A ladder of bounds on the lowest ¹Σ⁺, ³Σ⁺ and ³Π levels of BeHeH⁵⁺ (line, R = 0.6 bohr)

Two electrons move in the continuum around fixed nuclei: Be, He and H lie on a line in that order, with spacing R, where R = 0.6. In atomic units Ĥ = h₁ + h₂ + 1/r₁₂, with h = −∇²/2 − 4/r_Be − 2/r_He − 1/r_H. Energies omit the nuclear repulsion, 2/0.6 + 8/0.6 + 4/1.2 = 20. The point group is C∞v, of whose rotations about the z axis only multiples of 45° are used to sort the states. In each of the sectors ¹Σ⁺ (totally symmetric), ³Σ⁺ and ³Π (transforming like x), the levels are E₀ ≤ E₁ ≤ …, with each multiplet counted once. Enclose E₀.

Bounds are rounded outwards (lower ones and ρ down, upper ones up). Percentage gaps come from the printed numbers.

The simplest bound unites the centres. With the hydrogen-like g_A = −∇²/2 − 7/r_A, h = (4/7)g_Be + (2/7)g_He + (1/7)g_H, so dropping the repulsion and filling each g's shells gives at least −49 for singlets (1s²) and −30.625 for triplets (1s 2s). The states of h below −1.96 are counted by the eigenvalues above 1 of its Birman–Schwinger kernel. Expanding that in 1518 Sturmians, with a bound on the rest, shows that eigenvalue number 15 is at most 0.943, so there are only 14: 6×σ + 3×π + δ. Gaussian orbitals |i⟩ approximate those, and 5×σ + 3×π + δ more, marked °, allow for correlation. Bounds on their residuals prove h ≥ Σ eᵢ|i⟩⟨i| − 1.96(1 − P), where P projects on all 27. These are the main ones used below, with their radius about the centre of charge, their mean inverse distance from each kind of centre (which shows where they sit) and their e:

orbital | √⟨r²⟩ | ⟨1/r_Be⟩ | ⟨1/r_He⟩ | ⟨1/r_H⟩ | e
1σ | 0.491 | 3.86 | 1.99 | 0.94 | −12.415
2σ | 0.742 | 1.73 | 2.35 | 1.69 | −7.047
1π | 0.996 | 1.28 | 1.22 | 0.86 | −4.835
3σ | 1.35 | 1.14 | 0.99 | 0.73 | −4.173
4σ | 1.5 | 0.98 | 1.01 | 1.25 | −3.240
5σ | 1.8 | 0.77 | 0.83 | 0.71 | −2.829
2π | 1.6 | 0.78 | 0.79 | 0.79 | −2.761
3π | 2.2 | 0.63 | 0.62 | 0.50 | −2.332
4π° | 1.8 | 1.27 | 0.83 | 0.63 | −0.945

¹Σ⁺ has 11·12/2 (σ⊗σ) + 6·7/2 (π⊗π) + 2·3/2 (δ⊗δ) = 90 configurations. ³Σ⁺ has 11·10/2 (σ⊗σ) + 6·5/2 (π⊗π) + 2·1/2 (δ⊗δ) = 71 configurations. ³Π has 11·6 (σ⊗π) + 6·2 (π⊗δ) = 78 configurations. Without repulsion a configuration has its bare energy, the sum of its e. A state with an electron outside P is only known to lie above −12.415 − 1.96 = −14.375, a ceiling on every bound from these orbitals. Bazley's projection restores part of the repulsion: by Cauchy–Schwarz, 1/r₁₂ is at least the operator that is (Q r₁₂ Q)⁻¹ on a set Q of configurations and 0 elsewhere, so that replacement lowers every level.

Alone in Q, a configuration is lifted by 1/⟨r₁₂⟩, which is less than its true ⟨1/r₁₂⟩, while the others stay at their bare energies. The lowest few are:

sector | configuration | bare | ⟨r₁₂⟩ | bare + 1/⟨r₁₂⟩ | ⟨1/r₁₂⟩
¹Σ⁺ | (1σ)² | −12.415 − 12.415 = −24.830 | 0.5493 | −23.01 | 2.46
¹Σ⁺ | 1σ 2σ | −12.415 − 7.047 = −19.462 | 0.7898 | −18.20 | 1.79
¹Σ⁺ | 1σ 3σ | −12.415 − 4.173 = −16.588 | 1.250 | −15.79 | 1.12
¹Σ⁺ | 1σ 4σ | −12.415 − 3.240 = −15.655 | 1.509 | −14.99 | 0.948
³Σ⁺ | 1σ 2σ | −12.415 − 7.047 = −19.462 | 0.9570 | −18.42 | 1.22
³Σ⁺ | 1σ 3σ | −12.415 − 4.173 = −16.588 | 1.284 | −15.81 | 0.922
³Σ⁺ | 1σ 4σ | −12.415 − 3.240 = −15.655 | 1.527 | −15.00 | 0.810
³Σ⁺ | 1σ 5σ | −12.415 − 2.829 = −15.244 | 1.674 | −14.65 | 0.719
³Π | 1σ 1π | −12.415 − 4.835 = −17.250 | 1.053 | −16.30 | 1.12
³Π | 1σ 2π | −12.415 − 2.761 = −15.176 | 1.592 | −14.55 | 0.750
³Π | 1σ 3π | −12.415 − 2.332 = −14.747 | 2.118 | −14.27 | 0.592
³Π | 1σ 4π° | −12.415 − 0.945 = −13.360 | 1.520 | −12.70 | 1.02

With Q made of all configurations of the lowest orbitals (15 s in all), each sector's first two levels are bounded as follows:

orbitals | size of Q in ¹Σ⁺ | E₀ ≥ | E₁ ≥ | size of Q in ³Σ⁺ | E₀ ≥ | E₁ ≥ | size of Q in ³Π | E₀ ≥ | E₁ ≥
1 | 1 | −23.010 | −19.462 | 0 | −19.462 | −16.588 | 0 | −17.250 | −15.176
2 | 3 | −22.957 | −18.142 | 1 | −18.418 | −16.588 | 0 | −17.250 | −15.176
4 | 4 | −22.946 | −18.140 | 1 | −18.418 | −16.588 | 2 | −16.300 | −15.176
5 | 7 | −22.910 | −18.133 | 3 | −18.396 | −15.801 | 3 | −16.291 | −15.176
7 | 16 | −22.892 | −18.067 | 10 | −18.370 | −15.793 | 5 | −16.290 | −15.176
14 | 28 | −22.878 | −18.062 | 18 | −18.364 | −15.769 | 21 | −16.254 | −14.538
20 | 52 | −22.836 | −17.983 | 38 | −18.339 | −15.760 | 45 | −16.224 | −14.491
27 | 90 | −22.667 | −17.887 | 71 | −18.294 | −15.712 | 78 | −16.187 | −14.485

For a normalized ψ of K symmetrized correlated Gaussians, λ = ⟨Ĥ⟩ is an upper bound and r = (Ĥ − λ)ψ is the residual. If λ < ρ ≤ E₁, then (Ĥ − E₀)(Ĥ − ρ) ≥ 0, which gives Temple's E₀ ≥ λ − ‖r‖²/(ρ − λ). Even with half its kinetic energy, h is certified to stay above −21. So with T the electrons' kinetic energy and any s > 0, Ĥ + c ≥ (T + s)/2 for c = 42 + s/2. Dividing the product by Ĥ + c discounts the residual's short wavelengths, and gives the weighted bound E₀ ≥ λ − μ(ρ + c)/(ρ − λ) for a certified μ ≥ 2⟨r|(T + s)⁻¹|r⟩. Both norms are rounded up far enough to cover the rounding of λ.

¹Σ⁺ has ρ = −17.887, s = 10 and c = 47:

K | λ | ‖r‖² | μ | Temple's bound | weighted bound | seconds
4 | −22.328 | 83.0 | 0.345 | −41.1 | −24.590 | 0.2
8 | −22.461 | 57.7 | 0.112 | −35.1 | −23.174 | 0.4
16 | −22.500 | 27.2 | 0.0251 | −28.40 | −22.659 | 0.7
32 | −22.5098 | 11.7 | 0.00355 | −25.05 | −22.5322 | 1.5
64 | −22.51111 | 5.07 | 0.000381 | −23.61 | −22.51351 | 4.3
128 | −22.511238 | 2.00 | 2.87×10⁻⁵ | −22.944 | −22.511419 | 13
256 | −22.5112477 | 1.02 | 2.54×10⁻⁶ | −22.732 | −22.5112637 | 46

In the last row ρ − λ = 4.6242477, so the weighted bound subtracts 2.54×10⁻⁶·29.113/4.6242477 ≤ 0.0000160.

³Σ⁺ has ρ = −15.712, s = 10 and c = 47:

K | λ | ‖r‖² | μ | Temple's bound | weighted bound | seconds
4 | −17.957 | 68.4 | 0.443 | −48.5 | −24.131 | 0.2
8 | −18.167 | 58.0 | 0.227 | −41.8 | −21.061 | 0.4
16 | −18.254 | 30.3 | 0.0518 | −30.2 | −18.892 | 0.9
32 | −18.274 | 14.7 | 0.00836 | −24.02 | −18.377 | 1.8
64 | −18.2781 | 7.67 | 0.00106 | −21.27 | −18.2911 | 4.7
128 | −18.27849 | 2.19 | 8.83×10⁻⁵ | −19.132 | −18.27957 | 13
256 | −18.278524 | 1.02 | 1.10×10⁻⁵ | −18.676 | −18.278659 | 46

In the last row ρ − λ = 2.566524, so the weighted bound subtracts 1.10×10⁻⁵·31.288/2.566524 ≤ 0.000135.

³Π has ρ = −14.485, s = 10 and c = 47 (its Gaussians also reach ³Φ, which Bazley's bound puts above −14.375):

K | λ | ‖r‖² | μ | Temple's bound | weighted bound | seconds
4 | −15.981 | 49.4 | 0.287 | −49.1 | −22.219 | 0.3
8 | −16.125 | 31.2 | 0.0708 | −35.2 | −17.529 | 0.7
16 | −16.163 | 17.1 | 0.0183 | −26.4 | −16.518 | 1.6
32 | −16.1705 | 7.27 | 0.00296 | −20.49 | −16.2277 | 3.2
64 | −16.17174 | 3.44 | 0.000510 | −18.22 | −16.18158 | 6.9
128 | −16.17190 | 1.92 | 0.000105 | −17.32 | −16.17393 | 19
256 | −16.171935 | 1.07 | 2.36×10⁻⁵ | −16.807 | −16.172390 | 62

In the last row ρ − λ = 1.686935, so the weighted bound subtracts 2.36×10⁻⁵·32.515/1.686935 ≤ 0.000455.

Here are the lower bounds together. In brackets is each one's gap to the best upper bound, relative to the ionization energy (the ion's ground energy, from a separate trial function, less this level's upper bound: −12.414 + 22.511 = 10.097 for ¹Σ⁺, −12.414 + 18.278 = 5.864 for ³Σ⁺, −12.414 + 16.171 = 3.757 for ³Π).

method | ¹Σ⁺ | ³Σ⁺ | ³Π
united centres | −49 (262%) | −30.625 (211%) | −30.625 (385%)
bare | −24.830 (23%) | −19.462 (20%) | −17.250 (29%)
Bazley, one configuration | −23.010 (4.9%) | −18.418 (2.4%) | −16.301 (3.4%)
Bazley, 27 orbitals | −22.667 (1.5%) | −18.294 (0.26%) | −16.187 (0.40%)
Temple | −22.732 (2.2%) | −18.676 (6.8%) | −16.807 (17%)
weighted | −22.5112637 (0.00016%) | −18.278659 (0.0023%) | −16.172390 (0.012%)
E₀ ∈ | [−22.5112637, −22.5112477] | [−18.278659, −18.278524] | [−16.172390, −16.171935]

³Σ⁺ − ¹Σ⁺ is in [4.2325887, 4.2327397], and the first row whose bound on ³Σ⁺ proves that order is "bare". ³Π − ¹Σ⁺ is in [6.3388577, 6.3393287], and the first row whose bound on ³Π proves that order is "bare". Adding 20 for the centres puts ¹Σ⁺ above −2.512, at least 11.085 above separated ground-state Be²⁺ + He²⁺ + H⁺ (at most −(4 − 5/16)² ≤ −13.597, by a screened 1s² trial function). Adding 20 for the centres puts ³Σ⁺ above 1.721, at least 11.721 above separated ground-state Be³⁺ + He⁺ + H⁺ (−8 − 2 = −10). The lowest triplet is ³Σ⁺, as the same methods give ³Π ≥ −16.172390 and at least −14.375 in every other sector. The last trial functions have these means, which are not bounds (Σ runs over the electrons, and equivalent centres are averaged):

state | kinetic energy | r₁₂ | 1/r₁₂ | Σ1/r_Be | Σ1/r_He | Σ1/r_H
¹Σ⁺ | 13.940 | 0.611 | 2.179 | 7.153 | 4.040 | 1.938
³Σ⁺ | 13.459 | 1.01 | 1.150 | 5.463 | 4.182 | 2.669
³Π | 10.720 | 1.15 | 1.030 | 4.975 | 3.117 | 1.788